Weighted clusters for a compass-type model on the J₁–J₂–J₃ square lattice, K = (1, 0.6, 0.5)

Spins 1/2 with Pauli matrices σ = (X, Y, Z) sit on the infinite J₁–J₂–J₃ square lattice. Its 2D cell has one site (A), and A(1,0) is A shifted by (1,0) cells. Each cell's six bonds form three symmetry classes:
class 1, K₁ = 1: x-bonds A–A(1,0), A–A(0,1) (first neighbours, making a connected net)
class 2, K₂ = 0.6: y-bond A–A(1,1); z-bond A–A(1,−1) (second neighbours, making separate nets)
class 3, K₃ = 0.5: x-bonds A–A(2,0), A–A(0,2) (third neighbours, making separate nets)
H = Σ K σᵞᵢσᵞⱼ counts each bond once. Here γ is the bond's own axis. Bound the ground-state energy per site, e.

Bounds are rounded outwards (lower ones down, upper ones up), and a tiny safety margin can shift even round values. Unless stated otherwise, gaps and percentages come from the printed numbers.

Let k₁, k₂, k₃ be the means of ⟨σᵞσᵞ⟩ over each class. Then e = 2k₁ + 1.2 k₂ + k₃. A symmetry that permutes the bonds' axes permutes X, Y and Z with them, by a rotation that includes time reversal if the permutation is odd. A site's half of its bonds splits by axis into anticommuting sums, with norms (3, 0.6, 0.6) at A. Their squares add, so e ≥ −√(3² + 0.6² + 0.6²) ≥ −3.1177.

Any state bounds e from above. These repeat a unit along the given cell vectors, perhaps with commuting or disjoint gates on top, so that interval arithmetic can evaluate them on the infinite lattice.
optimized unit | repeated by | e ≤
six unentangled spins | (2,−2) (1,2) | −1.2 + 10⁻⁶
six spins with 36 commuting gates exp(−iθSᶻSᶻ), one a bond, in local axes | (2,−2) (1,2) | −1.2577
one 16-site and one 2-site cluster | (4,−2) (1,4) | −1.2326
one 16-site and one 2-site cluster joined by three 4-site and one 3-site gate | (4,−2) (1,4) | −1.2495

For Anderson's cluster bound, spread one cell's total couplings, 2 for k₁, 1.2 for k₂ and 1 for k₃, over the matching terms in a cluster, to make an operator W. Averaged over its symmetry copies, ⟨W⟩ = e in the ground state, so e ≥ λ for its lowest eigenvalue λ. The weights can be tuned, and other terms added with weights that cancel over equivalent places, since neither changes that average. These are five of 38 clusters tried with tuned weights, each the best trade-off of bound and simplicity in its size range, except III, picked as a weaker contrast:
I, a 5-site simplex with one of its 20 neighbours: A, A(1,0), A(−1,0), A(0,1), A(0,−1), A(−2,0)
II, a tetrahedron with four of its 20 neighbours: A, A(1,0), A(−1,0), A(0,−1), A(0,1), A(0,−2), A(1,−2), A(−1,−2)
III, a tetrahedron with four of its 21 neighbours: A, A(2,0), A(1,1), A(1,−1), A(0,1), A(0,−1), A(2,1), A(2,−1)
IV, a triangle with eight of its 20 neighbours: A, A(1,0), A(−1,0), A(0,1), A(0,−1), A(0,2), A(0,−2), A(1,1), A(1,−1), A(−1,1), A(−1,−1)
V, a class-2 bond with twelve of its 16 neighbours: A, A(1,1), A(1,0), A(0,1), A(−1,−1), A(2,2), A(−1,0), A(0,−1), A(2,1), A(1,2), A(2,0), A(1,−1), A(−1,1), A(0,2)

The table has certified lower bounds on e, with the number of free weights in brackets. The gap is from a row's best bound to the best trial state's energy, relative to that energy's magnitude, 1.2577.
cluster | sites | bonds by class | equal weights | tuned weights | added pair terms | added four-site terms | gap | seconds
I | 6 | 5+4+3 | −1.8041 | −1.5619 (6) | −1.5451 (14) | −1.5321 (52) | 22% | 0.3
II | 8 | 7+6+6 | −1.9741 | −1.4861 (10) | −1.4711 (28) | not run | 17% | 0.6
III | 8 | 8+4+6 | −1.5844 | −1.5814 (1) | −1.5814 (3) | −1.5811 (6) | 26% | 0.7
IV | 11 | 14+12+8 | −1.4689 | −1.4095 (10) | −1.3752 (30) | not run | 9.3% | 3
V | 14 | 20+16+12 | −1.5305 | −1.3698 (12) | −1.3486 (63) | not run | 7.2% | 40
On V, tuned weights close 59% of the gap from −1.5305 and added pair terms 7.8%. The 6 sites of I beat the 8 of III by 0.049.

Number the sites of V from 1 to 14. Each row's terms share its weight evenly.
for | terms | equal weight | mean in a ground state of that W | tuned weight
k₁ | 1–3, 1–4, 2–3, 2–4 | 0.4 | 0.808 | 0.84
k₁ | 1–7, 1–8, 2–9, 2–10 | 0.4 | −0.853 | 0.398
k₁ | 3–11, 3–12, 4–13, 4–14 | 0.4 | −0.861 | 0.418
k₁ | 5–7, 5–8, 6–9, 6–10 | 0.4 | −0.932 | 0.157
k₁ | 7–13, 8–12, 9–11, 10–14 | 0.4 | 0.870 | 0.187
k₂ | 1–2 | 0.075 | −0.238 | 0.114
k₂ | 1–5, 2–6 | 0.15 | −0.169 | 0.11
k₂ | 1–12, 1–13, 2–11, 2–14 | 0.3 | −0.235 | 0.352
k₂ | 3–4 | 0.075 | −0.237 | 0.146
k₂ | 3–8, 3–9, 4–7, 4–10 | 0.3 | −0.226 | 0.307
k₂ | 7–8, 9–10 | 0.15 | −0.238 | 0.082
k₂ | 11–12, 13–14 | 0.15 | −0.251 | 0.089
k₃ | 1–11, 1–14, 2–12, 2–13 | 1/3 | −0.841 | 0.45
k₃ | 3–7, 3–10, 4–8, 4–9 | 1/3 | −0.861 | 0.397
k₃ | 5–12, 5–13, 6–11, 6–14 | 1/3 | −0.910 | 0.153
Equal weights let k₁ be −0.932 on 5–7 but 0.870 on the equivalent 7–13. Tuning gives these two terms the weights 0.039 and 0.047, and both means become −0.310 in a mixture of the tuned W's lowest states. With these rounded weights, interval Cholesky factorization proves W ≥ −1.3701, so e ≥ −1.3701. The table's −1.3698 comes from a separate certificate, with the weights tuned to seven decimals.

That optimum still tells apart operators that the lattice makes equivalent. Added terms equalize the sets (a), (b) and (c) in turn, each the best of up to four tried, using 16 of the 51 further free weights.
set | added terms | mean just before its turn | weight
(a) | X₁X₂ | 0.271 | −0.0968
(a) | X₂X₆, X₁X₅ | 0.213 | −0.011
(a) | X₁X₁₂, X₂X₁₁, X₁X₁₃, X₂X₁₄ | 0.086 | −0.0778
(a) | X₃X₄ | 0.242 | 0.0264
(a) | X₃X₉, X₄X₁₀, X₄X₇, X₃X₈ | 0.278 | 0.0804
(a) | X₇X₈, X₉X₁₀ | 0.272 | 0.0576
(a) | X₁₁X₁₂, X₁₃X₁₄ | 0.405 | 0.0212
(b) | Z₁Z₂ | 0.207 | 0.0336
(b) | Z₂Z₆, Z₁Z₅ | 0.150 | −0.0115
(b) | Y₁Y₁₂, Y₂Y₁₁, Y₁Y₁₃, Y₂Y₁₄ | 0.171 | −0.0016
(b) | Y₃Y₄ | 0.197 | 0.0138
(b) | Z₃Z₉, Z₄Z₁₀, Z₄Z₇, Z₃Z₈ | 0.117 | −0.0331
(b) | Y₇Y₈, Y₉Y₁₀ | 0.136 | −0.013
(b) | Z₁₁Z₁₂, Z₁₃Z₁₄ | 0.232 | 0.0118
(c) | X₁X₉, X₁X₁₀, X₂X₇, X₂X₈ | 0.087 | −0.0717
(c) | X₃X₆, X₄X₆, X₃X₅, X₄X₅ | 0.145 | 0.0202
(c) | X₄X₁₁, X₄X₁₂, X₃X₁₃, X₃X₁₄ | 0.127 | 0.0111
(c) | X₇X₁₂, X₁₀X₁₁, X₈X₁₃, X₉X₁₄ | 0.129 | −0.0015
(c) | X₇X₁₄, X₈X₁₁, X₉X₁₂, X₁₀X₁₃ | 0.141 | 0.0419
The 15 earlier weights are now 0.817, 0.4591, 0.4492, 0.1616, 0.1131, 0.1732, 0.1593, 0.4255, 0.0994, 0.1974, 0.0516, 0.0936, 0.5331, 0.2859, 0.181. With this rounding, W ≥ −1.3530, so e ≥ −1.3530, a gain of 0.0171. With unrounded weights, the three steps bring 74%, 14% and 12% of the gain. The table's −1.3486 comes from a separate certificate, with all 63 free weights tuned to seven decimals.

The best lower bound is the table's entry for V with added pair terms, whose certificate isn't printed. So −1.3486 ≤ e ≤ −1.2577, which is 0.0577 to 0.1486 below the unentangled state's −1.2. Diagonalizing 15 sites with periods (4,1) (1,4) gives an uncertified −1.2305, which the upper bound rules out for the infinite lattice.
uncertified mean | optimum of cluster V | best trial state | difference × coefficient in e
k₁ | −0.3114 | −0.3172 | −0.0116
k₂ | −0.3601 | −0.2549 | 0.1262
k₃ | −0.2936 | −0.3173 | −0.0237
The last column adds up to 0.0909, which is cluster V's gap.

Retuning cluster IV, without added terms, at other values of K₂ gives these bounds, beside its uncertified means:
K₂ | e ≥ | k₁ | k₂ | k₃
0 | −1.0001 | −0.40 | −0.01 | −0.20
0.2 | −1.1163 | −0.32 | −0.32 | −0.36
0.4 | −1.2535 | −0.32 | −0.37 | −0.32
0.8 | −1.5833 | −0.32 | −0.46 | −0.22
1 | −1.7727 | −0.31 | −0.49 | −0.17
1.4 | −2.1854 | −0.29 | −0.54 | −0.11
Used as a trial state at another K₂, the original ground state has energy e + (2k₂)(K₂ − 0.6), which can't be below that row's bound. Since e ≤ −1.2577, K₂ = 1.4 gives k₂ ≥ (−2.1854 + 1.2577)/1.6 ≥ −0.580 and K₂ = 0 gives k₂ ≤ (−1.0001 + 1.2577)/(−1.2) ≤ −0.214.